Bounds on the magnetization of the Hubbard model on the chain of edge-sharing hexagons at n = 1

Spin-½ electrons move on an infinite one-dimensional lattice with sites A, B, C and D in each cell. Each cell's bonds, with the far end's cell offset in brackets, are of two types:
  α (legs): A–B, C–D, B–A(1), D–C(1)
  β (rungs): A–C
Coordination numbers are 3 for A and C, and 2 for B and D.

  H = −Σ_bonds t T_ij + Σ_sites (U/2) q_i²,

with T_ij = Σ_σ (c†_iσ c_jσ + h.c.) and q_i = n_i − 1. Here t = 1 and U = 5. There is n = 1 electron per site. Let m be twice the total Sᶻ per site, and e(m) the lowest energy per site at that m. How large can m be in a ground state, with and without a field term −b m?

Bounds are rounded outwards (lower ones down, upper ones up), and the lines' intercepts down; a tiny safety margin can shift even round values. Percentages come from the printed numbers, and the percentage of saturation is rounded up.

Lower bounds come from Anderson's argument. In a symmetry-averaged state equivalent terms have equal means, so one cell of H − 2bSᶻ has the same mean as any cluster operator h with the same total coefficient for each type of term. That mean is at least the lowest level of h over all particle numbers. The equivalent sites are A ~ C and B ~ D. The coefficients are optimized on the sites B0 A1 B1 C1, and then on A0 B0 D0 A1 B1 C1 D1, there with T_ij and S_i·S_j allowed on further pairs (S_i the spin at i), in 4 s a point. Sites are named by position, so B1 is site B of cell 1. Upper bounds are from matrix-product states of bond dimension up to 56. The gap between the two is given relative to the energy 0.565 that the lowest trial state gains over uncorrelated sites, filled at random so as to minimize just the on-site terms. These have energy 0.

At m = 1/4, with sites numbered from 1 as listed, the coefficients on four sites, at b = 0.26, round to
  h = −4(T_12 + T_23)/2 − T_24 + 5.05 q_2² − 0.05 q_4² + 5(q_1² + q_3²)/2 − 1.16 Sᶻ_2 + 0.12 Sᶻ_4 − 1.04(Sᶻ_1 + Sᶻ_3)/2.
With 0, 1, 2, … electrons the lowest levels are about 10.00, 2.54, −1.25, −3.143, −3.143, −3.143, −1.25, 2.54, 10.00. The proved minimum gives e ≥ [−3.1431 + 0.26]/4 ≥ −0.721.

At m = 5/6, the coefficients on four sites, at b = 1.18, round to
  h = −4(T_12 + T_23)/2 − T_24 + 5.25 q_2² − 0.25 q_4² + 5(q_1² + q_3²)/2 − 3.82 Sᶻ_2 − 0.9 Sᶻ_4 − 4.72(Sᶻ_1 + Sᶻ_3)/2.
The levels are about 10.00, 1.17, −2.51, −4.721, −4.720, −4.721, −2.51, 1.17, 10.00. The proved minimum gives e ≥ [−4.7206 + 1.18 × 10/3]/4 ≥ −0.197.

The table's other lower bounds, including all those on 7 sites, come from separate certificates that are not shown. Unless stated otherwise, what follows uses the better lower bound in each row. Full polarization is m = 1. Each certificate holds at every m, as a line of slope b below e(m).
m | lower bound, 4 sites | lower bound, 7 sites | upper bound | gap | the better bound's line
0 | −0.736 | −0.642 | −0.565 | 14% | −0.642
1/4 | −0.721 | −0.599 | −0.521 | 14% | −0.683 + 0.333m
1/2 | −0.589 | −0.464 | −0.405 | 10% | −0.822 + 0.716m
2/3 | −0.394 | −0.335 | −0.288 | 8.3% | −0.89 + 0.832m
3/4 | −0.296 | −0.255 | −0.223 | 5.7% | −1.017 + 1.016m
5/6 | −0.197 | −0.170 | −0.152 | 3.2% | −1.017 + 1.016m
The fully polarized state is a single product state, with e(1) = 0 exactly.

Without a field, no line may lie above a trial energy at the ground state's m. Here the state with m = 0 reaches −0.565, so m ≤ (−0.565 + 0.683)/0.333 ≤ 0.36. That is 36% of saturation at most. The lattice is bipartite with equal sublattices and half filled, so by Lieb's theorem finite periodic samples of even length have singlet ground states. By convexity and spin reversal e(0) is the minimum, so full polarization costs at least 0.000 + 0.565 = 0.565 and at most 0.000 + 0.642 = 0.642 per site. To beat the state with m = 5/6, saturation needs b ≥ (0.000 + 0.152)/(1/6) ≥ 0.912.

In a field, m minimizes e − bm. A line a + sm and a trial value Φ of e − bm then require a + (s − b)m ≤ Φ.
  At b = 0.2 the state with m = 1/4 reaches −0.571, so m ≤ (−0.571 + 0.822)/(0.716 − 0.2) ≤ 0.49.
  At b = 0.4 the state with m = 1/4 reaches −0.621, so m ≤ (−0.621 + 0.890)/(0.832 − 0.4) ≤ 0.63.
  At b = 0.6 the state with m = 1/2 reaches −0.705, so m ≥ (−0.705 + 0.642)/(0 − 0.6) ≥ 0.10 and m ≤ (−0.705 + 1.017)/(1.016 − 0.6) ≤ 0.75.
  At b = 0.8 the state with m = 3/4 reaches −0.823, so m ≥ (−0.823 + 0.683)/(0.333 − 0.8) ≥ 0.29 and m ≤ (−0.823 + 1.017)/(1.016 − 0.8) ≤ 0.90.

Convexity also brackets the field that holds a given m between chords (lower limits under 0.01 are left out):
  m = 1/4: b ≤ (−0.288 + 0.599)/(5/12) ≤ 0.75
  m = 1/2: b ≥ (−0.464 + 0.521)/0.25 ≥ 0.22 and b ≤ (0.000 + 0.464)/0.5 ≤ 0.93
  m = 2/3: b ≥ (−0.335 + 0.521)/(5/12) ≥ 0.44 and b ≤ (0.000 + 0.335)/(1/3) ≤ 1.01
  m = 3/4: b ≥ (−0.255 + 0.405)/0.25 ≥ 0.60 and b ≤ (0.000 + 0.255)/0.25 ≤ 1.02
  m = 5/6: b ≥ (−0.170 + 0.288)/(1/6) ≥ 0.70 and b ≤ (0.000 + 0.170)/(1/6) ≤ 1.02